# Onsager's bound, improved by the squares of the random-phase approximation: 4 electrons in 5 orbitals of the molecule B=C1CC1

The molecule C₃H₅B (SMILES B=C1CC1, with its heavy atoms numbered from the left). Its heavy atoms lie in the yz plane. Bond lengths in Å: B–C2 1.36; C2–C4 1.50. We keep 4 electrons in 5 localized RHF/6-31G orbitals, and freeze the other 24. Filled in the mean field: 1 = σ(C2–C4), 2 = πx(B–C2). Empty: 3 = py(B), 4 = πx*(B–C2), 5 = σ*(C2–C4).

H = Σ h_pq E_pq + ½ Σ (pq|rs) (E_pq E_rs − δ_qr E_ps), where E_pq = a†_p↑ a_q↑ + a†_p↓ a_q↓. It is defined by these rounded integrals, in millihartree, with h_pq = h_qp and (pq|rs) = (qp|rs) = (rs|pq). Any others are zero.
h11 = −2027, h22 = −1491, h33 = −1045, h44 = −1150, h55 = −1173, h13 = 85, h15 = −170, h24 = 260, h35 = −49
(11|11) = 624, (11|22) = 374, (11|33) = 278, (11|44) = 364, (11|55) = 601, (22|22) = 435, (22|33) = 357, (22|44) = 428, (22|55) = 374, (33|33) = 470, (33|44) = 388, (33|55) = 269, (44|44) = 451, (44|55) = 366, (55|55) = 626
(12|12) = 19, (13|13) = 23, (14|14) = 17, (15|15) = 149, (23|23) = 11, (24|24) = 122, (25|25) = 14, (34|34) = 16, (35|35) = 9, (45|45) = 18
(11|13) = −73, (11|15) = 14, (11|24) = −113, (11|35) = −10, (22|13) = −6, (22|15) = 85, (22|24) = −50, (22|35) = −18, (33|13) = 34, (33|15) = 51, (33|24) = 54, (33|35) = −14, (44|15) = 86, (44|24) = −24, (44|35) = −20, (55|13) = −70, (55|15) = 2, (55|24) = −122, (55|35) = −8
(12|14) = −16, (12|23) = 1, (12|25) = 15, (12|34) = 5, (12|45) = −16, (13|15) = 1, (13|24) = 34, (13|35) = 2, (14|23) = 4, (14|25) = −14, (14|45) = 16, (15|24) = −39, (15|35) = −31, (23|25) = −1, (23|34) = 11, (23|45) = 1, (24|35) = 7, (25|34) = 2, (25|45) = −15, (34|45) = −3

Proved bounds are rounded outwards, the gaps between them come from the printed numbers, and a number after “at most” is rounded up. Means, estimates and other approximate numbers below are rounded one at a time, so a list of them can miss its exact total in the last digit, and one that shows as zero may just be small. The bounds and gains that are used to compare choices come from unrounded coefficients, so a proof with rounded ones can differ from them. Choices that are combined are tuned again together, so their gains do not simply add.

The aim is to bound the lowest energy E of 4 electrons from below, by writing H as nonnegative operators plus a one-electron operator. Write E12 for E_pq with p = 1 and q = 2, n1 = E11, T12 = E12 + E21 and |A|² = A†A.

## The repulsion as a sum of squares

Measure the densities from their mean-field values: δn1 = n1 − 2, δn2 = n2 − 2, δn3 = n3, δn4 = n4 and δn5 = n5. Let X_pq be δn_p for p = q and T_pq for p < q, and W = ½ Σ (pq|rs) X_pq X_rs, summed over p ≤ q and r ≤ s. Then H − W = Σ h_pq E_pq + J − S. Here J is the mean field's Hartree potential less its Hartree energy, and S = ½ Σ (pr|rq) E_pq is the self-interaction:
J = −3614 + 1996 n1 + 1618 n2 + 1270 n3 + 1584 n4 + 1950 n5 − 158 T13 + 198 T15 − 326 T24 − 56 T35
S = 416 n1 + 300.5 n2 + 264.5 n3 + 312 n4 + 408 n5 − 34.5 T13 + 24.5 T15 − 47 T24 − 12.5 T35

Completing the square in each X in turn (a Cholesky factorization) writes W as a sum of squares of Hermitian operators, whose weights are all positive: δn1 312, δn2 105, δn3 87, δn4 11, δn5 22, T12 9.5, T13 0.76, T14 1.8, T15 42, T23 2.1, T24 20, T25 0.81, T34 1.9, T35 0.49, T45 0.48. Dropping W, as Onsager did, leaves
H ≥ −3614 − 447 n1 − 173.5 n2 − 39.5 n3 + 122 n4 + 369 n5 − 38.5 T13 + 3.5 T15 − 19 T24 − 92.5 T35
A one-electron operator is least when the lowest eigenvectors of its matrix are filled with two electrons each. Its eigenvalues, rounded down, are −450.7, −174.8, −56, 123.2 and 389.1, so E ≥ −3614 − 2·450.7 − 2·174.8 = −4865. Here and below, weights and slacks are shown rounded, but the weights' signs and the bounds on the eigenvalues were checked in exact arithmetic.

## A trial state

H is small enough to diagonalize numerically, so we use the ground state and its energy to choose a short trial state, allowing up to seven configurations and 26 determinants in all. For an upper bound, mix these configurations, where |↑↑↓↓0⟩ means a†_1↑ a†_2↑ a†_3↓ a†_4↓ acting on the vacuum, and so on:
φ1 = |22000⟩
φ2 = |20020⟩
φ3 = |02002⟩
φ4 = |↑↑↓↓0⟩ − |↑↓↓↑0⟩ − |↓↑↑↓0⟩ + |↓↓↑↑0⟩
φ5 = |↑↓0↑↓⟩ − |↑↓0↓↑⟩ − |↓↑0↑↓⟩ + |↓↑0↓↑⟩
φ6 = |00022⟩
φ7 = |02200⟩
The determinant |22000⟩ has the energy −2·2027 − 2·1491 + 624 + 435 + 4·374 − 2·19 = −4519. By the Slater–Condon rules, the lower triangle of ⟨φi|H + 4519|φj⟩ is
φ1: 0
φ2: 122, 662
φ3: 149, 0, 1720
φ4: −128, −126, 0, 4434
φ5: 106, 14, 14, −194, 4284
φ6: 0, 149, 122, 0, 106, 2378
φ7: 23, 0, 9, −126, 0, 0, 1758
Take ψ = 100 φ1 − 17 φ2 − 9 φ3 + 2 φ4 − 2 φ5 + 2 φ6 − φ7. Then ⟨ψ|H + 4519|ψ⟩ = −407550 and ⟨ψ|ψ⟩ = 10407, so E ≤ −4519 − 407550/10407 ≤ −4558.1.

## Where the slack is

Dropping W treats every X as if it could stay at zero. But in |22000⟩ a transition density T_ia, from an orbital i to an emptier orbital a, has ⟨T_ia²⟩ = n_i − n_a, so the loss should be near ½ Σ (n_i − n_a)(ia|ia) = 23 + 17 + 149 + 11 + 122 + 14 = 336. The bounds are in fact about 306.9 apart, of which ⟨W⟩ in ψ is 263.9, and 43.0 is the one-electron operator's mean in ψ above its minimum.

## Squares that nearly vanish on the ground state

The de-excitation E_ia gives zero on the mean-field state, so a square built around it wastes little. With a little T_ia added, w E_ia + c T_ia = (w + c) E_ia + c E_ai has the form of an annihilation operator of the random-phase approximation. For any C = Σ c_pq X_pq and w > 0,
|w E_ia + C|²/w = w E_ai E_ia + ½ (T_ia C + C T_ia) + C²/w + ½ [E_ai − E_ia, C].
The two middle terms come out of W. The commutator is a one-electron operator, by [E_pq, E_rs] = δ_qr E_ps − δ_ps E_rq. The first term has to be paid for by the gap between the two orbitals' levels, which are the coefficients of n_i and n_a in the bound on H above. The operator E_ai E_ia is at most 2, and vanishes if a is empty or i is full, so for any split w = u + v with u, v ≥ 0,
2u (2 − n_i) + 2v n_a − w E_ai E_ia ≥ 0.
Subtracting this from H raises level i by 2u and lowers level a by 2v. For an estimate take C = c T_ia alone. It uses up the term ½ K T_ia² of W, where K = (ia|ia), when c + c²/w = K/2, and its commutator c (n_a − n_i) then gains c for each electron that i has more than a. The levels meet when 2w + 2c reaches their gap Δ, which gives c = KΔ/(2K + 2Δ).

| excitation i → a | K | Δ | c | w | estimated gain |
| --- | --- | --- | --- | --- | --- |
| 1 → 3 | 23 | 407.5 | 11 | 193 | 22 |
| 1 → 4 | 17 | 569 | 8.3 | 276 | 17 |
| 1 → 5 | 149 | 816 | 63 | 345 | 126 |
| 2 → 3 | 11 | 134 | 5 | 62 | 10 |
| 2 → 4 | 122 | 295.5 | 43 | 105 | 86 |
| 2 → 5 | 14 | 542.5 | 7 | 264 | 14 |

Excitations that share an orbital have to share its distance from the Fermi level, so begin with the best set that share none, leaving out any that gains under a tenth as much as the largest. That is 1 → 5 and 2 → 4, for an estimated gain of 212. Once T_ia² is used up, W can stay positive only if its other terms with T_ia go too. So each further X_pq enters C with about (ia|pq)/(1 + 2c/w), less whatever any other squares already take of that coupling. Since all the levels have to fit around one Fermi level, we take w and its split into u and v from a numerical optimization of every coefficient, and then tune them to suit this rule for C.

For 1 → 5 take u = 10 and v = 180:
40 − 20 n1 + 360 n5 − 190 E51E15 ≥ 0
|190 E15 + C15|²/190 ≥ 0, with C15 = 56.8 T15 + 2.8 δn1 + 51 δn2 + 35.1 δn3 + 53 δn4 − 5.3 δn5 + 2.5 T13 − 15.8 T24 − 19.2 T35
½ [E51 − E15, C15] = −56.8 n1 + 56.8 n5 + 9.6 T13 + 4.05 T15 + 1.25 T35

For 2 → 4 take u = 0 and v = 84:
168 n4 − 84 E42E24 ≥ 0
|84 E24 + C24|²/84 ≥ 0, with C24 = 40.3 T24 − 57.4 δn1 − 21.2 δn2 + 30.5 δn3 − 7.7 δn4 − 62.7 δn5 + 17.6 T13 − 7 T15 + 1.9 T35
½ [E42 − E24, C24] = −40.3 n2 + 40.3 n4 − 6.75 T24

Subtract all these nonnegative operators from H. An exact Cholesky factorization confirms that what remains of W is still a sum of squares. Its terms in the T_ia² are roughly
7.8 T13² + 8.5 T14² + 0.14 T15² + 5.5 T23² + 0.052 T24² + 7.0 T25²
Dropping it leaves
H ≥ −3654 − 370.2 n1 − 133.2 n2 − 39.5 n3 − 86.3 n4 − 47.8 n5 − 48.1 T13 − 0.55 T15 − 12.25 T24 − 93.75 T35
Its eigenvalues, rounded down, are −377.7, −136.3, −132.9, −83.3 and 53, so E ≥ −3654 − 2·377.7 − 2·136.3 = −4682.

The lower bound is at most 123.9 below the upper bound. Evaluating each nonnegative part in ψ shows where that slack lies.

| part | slack |
| --- | --- |
| the bound on E51E15 | 3.6 |
| the square for 1 → 5 | 13.1 |
| the bound on E42E24 | 4.9 |
| the square for 2 → 4 | 12.7 |
| what remains of W | 59.1 |
| the one-electron part | 30.5 |

## What to add next

- A square for another excitation takes its exchange integral out of W, but competes for the same gaps.
- The bound on E_ai E_ia is loose when both electrons have moved from i to a. Squares of pair operators can put that slack to use. A plain square leaves a loss of K − 2c = K²/(K + Δ), which is roughly twice the pair's true correlation energy, so they should win back about half of that.
- Any sum q of the δn is an integer, so q(q + 1) ≥ 0 and q(q − 1) ≥ 0. Subtracting a multiple of the first spends some of W to lower those orbitals' levels, and of the second to raise them, which can leave more room for u and v.
- A leftover term in T_ia lets the one-electron part mix i and a without paying any repulsion. Centring the squares on another density adds that density's potential, which can cancel the term.

With every coefficient optimized numerically, the inequalities used so far would give about −4680.4. The table has a selection of candidates. The last column is how much each candidate would add to that, optimized in the same way (computed, not proved).

| candidate | evidence | gain |
| --- | --- | --- |
| a square for 1 → 3 | what remains of W's T13² term is 15 in ψ, and level 3 is now 331 above level 1 | 31.4 |
| a square for 1 → 4 | what remains of W's T14² term is 16 in ψ, and level 4 is now 284 above level 1 | 15.6 |
| a square for 2 → 3 | what remains of W's T23² term is 11 in ψ, and level 3 is now 94 above level 2 | 7.6 |
| a square for 2 → 5 | what remains of W's T25² term is 13 in ψ, and level 5 is now 85 above level 2 | 3.5 |
| pair squares for 1 → 5 | ½ K²/(K + Δ) ≈ 11.5 | 11.2 |
| pair squares for 2 → 4 | ½ K²/(K + Δ) ≈ 17.8 | 12.4 |
| a downward shift of levels 2 and 4 | now at −133 and −86 | 2.4 |
| an upward shift of levels 2 and 4 | now at −133 and −86 | 0.0 |
| new centres | T13 has the coefficient −48, and level 3 is now 331 above level 1 | 15.8 |

Go through the best candidates in order of gain, keeping each that still adds enough to those already kept, up to three now and two more in a second and last round. What counts as enough is set afresh in each round, from its best gain and the distance to the upper bound. Take a square for 1 → 3, new centres and a square for 1 → 4, for a bound of about −4625.7.

After that the others would add: a square for 2 → 3, 5.5; a square for 2 → 5, 5.8; pair squares for 1 → 5, 11.3; pair squares for 2 → 4, 9.9; a downward shift of levels 2 and 4, 1.5; an upward shift of levels 2 and 4, 0.0.

Take pair squares for 1 → 5 and pair squares for 2 → 4 as well, for a bound of about −4604.5.

## The improved proof

Start again from Onsager's form of H, with new weights and with operators D in place of the C. The weights are found as before, and the D follow the same rule as the C. With that rule and the rounding, the proof can fall short of the optimized bound.

With the pair operator P_p = a_p↓ a_p↑, the bound on E_ai E_ia still holds after subtracting 2u |P_i†|² + 2v |P_a|². Put in their place 2u |P_i† + t P_a†|² + 2v |P_a + t P_i|², which nearly vanish if −t is near the amplitude for moving the pair from i to a. Since 2 (P_a†P_i + P_i†P_a) = T_ia² − 2 E_ai E_ia + n_a − n_i, 2|P_i|² ≤ n_i and 2|P_a†|² ≤ 2 − n_a, that gives
2u (2 − n_i) + 2v n_a + ½ s (T_ia² + n_a − n_i) + u t² (2 − n_a) + v t² n_i − w E_ai E_ia ≥ 0,
where s = 2 (u + v) t and w = u + v + s. We round u t² and v t² up.

For 1 → 5 take u = 30, v = 163 and s = 50, so that t ≈ 0.13:
121.2 − 82.2 n1 + 350.4 n5 + 25 T15² − 243 E51E15 ≥ 0
|243 E15 + D15|²/243 ≥ 0, with D15 = 41.6 T15 + 3 δn1 + 60 δn2 + 42 δn3 + 63 δn4 − 6 δn5 + 2.1 T13 − 18.1 T24 − 23 T35
½ [E51 − E15, D15] = −41.6 n1 + 41.6 n5 + 11.5 T13 + 4.5 T15 + 1.05 T35

For 2 → 4 take u = 0, v = 97 and s = 35, so that t ≈ 0.18:
−14.3 n2 + 211.5 n4 + 17.5 T24² − 132 E42E24 ≥ 0
|132 E24 + D24|²/132 ≥ 0, with D24 = 32.9 T24 − 68 δn1 − 27 δn2 + 37 δn3 − 10 δn4 − 75 δn5 + 16.3 T13 − 9.9 T15 + 2 T35
½ [E42 − E24, D24] = −32.9 n2 + 32.9 n4 − 8.5 T24

For 1 → 3 take u = 63 and v = 0:
252 − 126 n1 − 63 E31E13 ≥ 0
|63 E13 + D13|²/63 ≥ 0, with D13 = 8.2 T13 − 45 δn1 + 19 δn3 + δn4 − 41 δn5 + 0.5 T15 + 7.8 T24 + T35
½ [E31 − E13, D13] = −8.2 n1 + 8.2 n3 − 32 T13 − 0.5 T15 + 0.25 T35

For 1 → 4 take u = 24 and v = 0:
96 − 48 n1 − 24 E41E14 ≥ 0
|24 E14 + D14|²/24 ≥ 0, with D14 = 6.5 T14 − 10 T12 + 3 T23 − 9 T25 + 10 T45
½ [E41 − E14, D14] = −6.5 n1 + 6.5 n4 − 5 T15 − 5 T24

To recentre, replace each X by X − x in the D and in what remains of W, and each E_ia in its square by E_ia − x_ia/2. These squares stay nonnegative, and the commutators don't change. The x are tuned numerically along with the weights, and x_ia tends to have the opposite sign to the leftover coefficient of T_ia:
−0.04 for δn1, −0.12 for δn2, 0.04 for δn3, 0.1 for δn4, 0.04 for δn5, 0.16 for T13, −0.04 for T24, 0.08 for T35
The old squares minus the new ones is linear in the X, and joins the one-electron part. It is Σ (pq|rs) x_pq (X_rs − ½ x_rs) + ½ Σ (w − 2s) x_ia (T_ia − ½ x_ia). That comes to
2.2778 − 6.24 n1 + 4.48 n2 + 16.56 n3 + 8.7 n4 − 3.48 n5 + 9.72 T13 − 0.8 T15 + 5.28 T24 + 0.44 T35

Subtract all these nonnegative operators from H. An exact Cholesky factorization confirms that what remains of W is still a sum of squares. Its terms in the T_ia² are roughly
0.20 T13² + 0.24 T14² + 0.032 T15² + 5.1 T23² + 0.086 T24² + 3.6 T25²
Dropping it leaves
H ≥ −4080.9222 − 140.74 n1 − 121.82 n2 − 31.14 n3 − 120.2 n4 − 26.48 n5 − 8.28 T13 + 3.7 T15 − 0.22 T24 − 93.36 T35
Its eigenvalues, rounded down, are −141.7, −121.9, −121.7, −120.2 and 64.9, so E ≥ −4080.9222 − 2·141.7 − 2·121.9 = −4608.1222.

The lower bound is at most 50.1 below the upper bound. Evaluating each nonnegative part in ψ shows where that slack lies.

| part | slack |
| --- | --- |
| the bound on E51E15 | 1.5 |
| the square for 1 → 5 | 2.8 |
| the bound on E42E24 | 0.3 |
| the square for 2 → 4 | 2.8 |
| the bound on E31E13 | 2.3 |
| the square for 1 → 3 | 3.0 |
| the bound on E41E14 | 0.9 |
| the square for 1 → 4 | 10.3 |
| what remains of W | 21.5 |
| the one-electron part | 4.6 |
| rounding of the total and of the rows above | 0.1 |

## Result

So, rounding outwards, −4608.2 ≤ E ≤ −4558.1 is proved for this Hamiltonian. The window is 50.1 millihartree wide, against the 39.1 by which the upper bound lies below the mean-field determinant. Diagonalizing in floating point gives E ≈ −4559.4, which isn't part of the proof.